The anatomy of a DQG certificate for cyclic B₃⁻, (4e, 4o)

The model geometry is D3h, with these bond lengths in Å: B1–B2, B1–B3, B2–B3 1.56. H is the Coulomb Hamiltonian of 4 electrons in the 4 natural orbitals of a ¹A₁ CASSCF/cc-pVDZ solution, with 6 inner orbitals (4 a₁, 2 b₂) kept full. This finite model is defined by its integrals in double precision, and its lower bounds say nothing about the continuum.

Orbitals (C2v labels; main atomic weights):
1 (a₁): σ(B1–B2, B1–B3); B2/B3 2p 42%, B1 2s 42%
2 (b₁): π(B–B); B2/B3 2p 67%, B1 2p 33%
3 (b₁): π*(B1–B2, B1–B3); B1 2p 66%, B2/B3 2p 31%
4 (a₂): π*(B2–B3); B2/B3 2p 96%

The determinant Φ with occupations |2200⟩ lies at −73.8072 hartree. E is H's lowest singlet eigenvalue, in millihartree (mEh) from there, and −E will be called the correlation energy. Which spin and symmetry blocks of the D, Q and G conditions carry the lower bound, and which squares hold its slack?

Energy bounds are rounded outwards (lower ones down, upper ones up). The gaps and percentages that follow come from the printed numbers, except the channels' shares in Φ and Ψ, which are rounded to add up to 100%.

⟨H⟩ is linear in the one- and two-electron density matrices (the moments), so its minimum under conditions that every state obeys is a lower bound, here certified in interval arithmetic. The minimizing moments are called the optimum. With annihilators a, occupations n = a†a and their total N, ⟨B†B⟩ ≥ 0 for any linear combination B of monomials aa (D), a†a† (Q) or a†a (G). For aaa (T1) or a†aa (T2), the three-electron terms cancel in ⟨B†B + BB†⟩ ≥ 0. T2′ is ⟨B†B + CC†⟩ ≥ 0, where C is of type a†aa and B adds single annihilators to it. The moments are spin-invariant, and obey the sum rules ⟨X(N − 4)⟩ = ⟨XS_z⟩ = 0 for X = 1 or a†a. So the 4 electrons form 3 singlet and 3 triplet pairs, as do the 4 holes. The singlet operators are P(p,q) = (a_p↑a_q↓ + a_q↑a_p↓)/√2, P(p,p) = a_p↑a_p↓ and C(p,q) = (a†_p↑a_q↑ + a†_p↓a_q↓)/√2, and the triplets are represented by R(p,q) = a_p↑a_q↑ and M(p,q) = a†_p↑a_q↓. Each condition thus splits into a singlet and a triplet channel, which are matrices with a row for each operator.

Full CI (8 ¹A₁ functions) gives a state Ψ with the leading weights |2200⟩ 0.971, |2002⟩ 0.013, |2020⟩ 0.011, |0220⟩ 0.0045 and occupations 1.991, 1.952, 0.032, 0.026. Ψ proves E ≤ −20.4496 and is numerically exact, so a lower bound's gap to that is its own slack. DQG gives E ≥ −20.690 in 0.02 s, a gap of 0.2404 mEh, or 1.2% of the correlation energy.

The multipliers found write H − L = Σ w B†B, with L the bound and w ≥ 0 in mEh, up to the sum rules and the spin average. So in Φ the squares add up to −L = 20.69 mEh. These are the largest, with the leading terms of each normalized B (all such details are uncertified).
block | terms of B that annihilate Φ | its other terms | w | ⟨B†B⟩ in Φ | product
D singlet A₁ | 0.99 P(3,3) + … | 0.12 P(2,2) + 0.07 P(1,1) | 565 | 0.018 | 10.2
G triplet B₂ | 0.97 M(2,4) + 0.16 M(3,4) + 0.15 M(4,3) | −0.11 M(4,2) | 450 | 0.013 | 5.85
Q singlet A₁ | 0.97 P†(1,1) + 0.18 P†(2,3) + 0.17 P†(2,2) | 0.09 P†(3,3) + 0.03 P†(4,4) | 154 | 0.0081 | 1.25
Q singlet A₁ | 0.97 P†(2,2) − 0.17 P†(1,1) + … | 0.11 P†(4,4) + 0.09 P†(3,3) | 47.5 | 0.020 | 0.950
That is 88% of the sum.

In Ψ they add up to the gap, and the bound would be exact if every B annihilated Ψ. These are the largest there.
block | terms of B that annihilate Φ | its other terms | w | ⟨B†B⟩ in Ψ | product
D singlet A₁ | 0.99 P(3,3) + … | 0.12 P(2,2) + 0.07 P(1,1) | 565 | 0.00022 | 0.124
Q singlet A₁ | 0.97 P†(1,1) + 0.18 P†(2,3) + 0.17 P†(2,2) | 0.09 P†(3,3) + 0.03 P†(4,4) | 154 | 0.00025 | 0.0385
Q singlet A₁ | 0.97 P†(2,2) − 0.17 P†(1,1) + … | 0.11 P†(4,4) + 0.09 P†(3,3) | 47.5 | 0.00057 | 0.0271
G triplet A₁ | 0.80 M(3,3) − 0.48 M(2,2) − 0.34 M(4,4) + … | 0.02 M(3,2) | 407 | 0.000044 | 0.0179
That is 86% of the sum.

Each channel's share of those two sums, over all its squares before rounding, and the bound without it:
channel | rows | in Φ | in Ψ | E ≥ without it | factor on the gap
D singlet | 10 | 55% | 54% | −23.68 | ×13.4
D triplet | 6 | < 1% | < 1% | −20.690 | ×1.00
Q singlet | 10 | 11% | 29% | −21.614 | ×4.84
Q triplet | 6 | < 1% | < 1% | −20.690 | ×1.00
G singlet | 16 | 6% | 3% | −20.691 | ×1.00
G triplet | 16 | 28% | 14% | −22.333 | ×7.83

Without the D singlet, the optimum violates D, for example on orbitals 2 [π(B–B)], 3 [π*(B1–B2, B1–B3)] and 4 [π*(B2–B3)]. Take B₁ = a₂↓a₂↑, B₂ = a₃↓a₃↑ and B₃ = a₄↓a₄↑.
rounded mean of | Ψ | optimum
B₁†B₁ = n₂↑n₂↓ | 0.976 | 0.968
B₂†B₂ = n₃↑n₃↓ | 0.016 | 0.011
B₃†B₃ = n₄↑n₄↓ | 0.013 | 0.010
B₁†B₂ = a†₂↑a†₂↓a₃↓a₃↑ | −0.105 | −0.118
B₁†B₃ = a†₂↑a†₂↓a₄↓a₄↑ | −0.112 | −0.130
B₂†B₃ = a†₃↑a†₃↓a₄↓a₄↑ | 0.012 | −0.007
For B = B₁ + 3B₂ + 3B₃, the last column gives ⟨B†B⟩ = 0.968 + 9×0.011 + 9×0.010 − 6×0.118 − 6×0.130 − 18×0.007 = −0.457, against 0.151 in Ψ.

Without the G triplet, the optimum violates G, for example on orbital 3 [π*(B1–B2, B1–B3)]. For B = a†₃↑a₃↓, B†B = (1−n₃↑)n₃↓ = n₃↓ − n₃↑n₃↓ has the rounded mean 0.000 in Ψ, but −0.004 in that optimum.

Without the Q singlet, the optimum violates Q, for example on orbitals 1 [σ(B1–B2, B1–B3)], 2 [π(B–B)] and 3 [π*(B1–B2, B1–B3)]. Take B₁ = a†₃↑a†₃↓, B₂ = a†₂↑a†₂↓ and B₃ = a†₁↑a†₁↓.
rounded mean of | Ψ | optimum
B₁†B₁ = (1−n₃↑)(1−n₃↓) = 1 − n₃↑ − n₃↓ + n₃↑n₃↓ | 0.984 | 0.982
B₂†B₂ = (1−n₂↑)(1−n₂↓) = 1 − n₂↑ − n₂↓ + n₂↑n₂↓ | 0.024 | 0.020
B₃†B₃ = (1−n₁↑)(1−n₁↓) = 1 − n₁↑ − n₁↓ + n₁↑n₁↓ | 0.005 | 0.004
B₁†B₂ = a₃↓a₃↑a†₂↑a†₂↓ = a†₂↑a†₂↓a₃↓a₃↑ | −0.105 | −0.108
B₁†B₃ = a₃↓a₃↑a†₁↑a†₁↓ = a†₁↑a†₁↓a₃↓a₃↑ | −0.067 | −0.078
B₂†B₃ = a₂↓a₂↑a†₁↑a†₁↓ = a†₁↑a†₁↓a₂↓a₂↑ | 0.007 | −0.005
For B = B₁ + 3B₂ + 5B₃, the last column gives ⟨B†B⟩ = 0.982 + 9×0.020 + 25×0.004 − 6×0.108 − 10×0.078 − 30×0.005 = −0.316, against 0.235 in Ψ.

Dropping a single symmetry block of G gives these lower bounds, and factors on the gap.
symmetry | rows | singlet | triplet
A₁ | 6 | −20.691 (×1.00) | −22.098 (×6.86)
A₂ | 2 | −20.690 (×1.00) | −20.690 (×1.00)
B₁ | 4 | −20.690 (×1.00) | −20.690 (×1.00)
B₂ | 4 | −20.690 (×1.00) | −20.715 (×1.10)

Adding three-index channels to DQG, one at a time:
added | rows | E ≥ | gap closed | seconds
T1 doublet | 20 | −20.4541 | 98% | 0.03
T1 quartet | 4 | −20.690 | 0% | 0.03
T2′ doublet | 68 | −20.4498 | 99.9% | 0.05
T2′ quartet | 24 | −20.4541 | 98% | 0.02
all four | 116 | −20.4498 | 99.9% | 0.05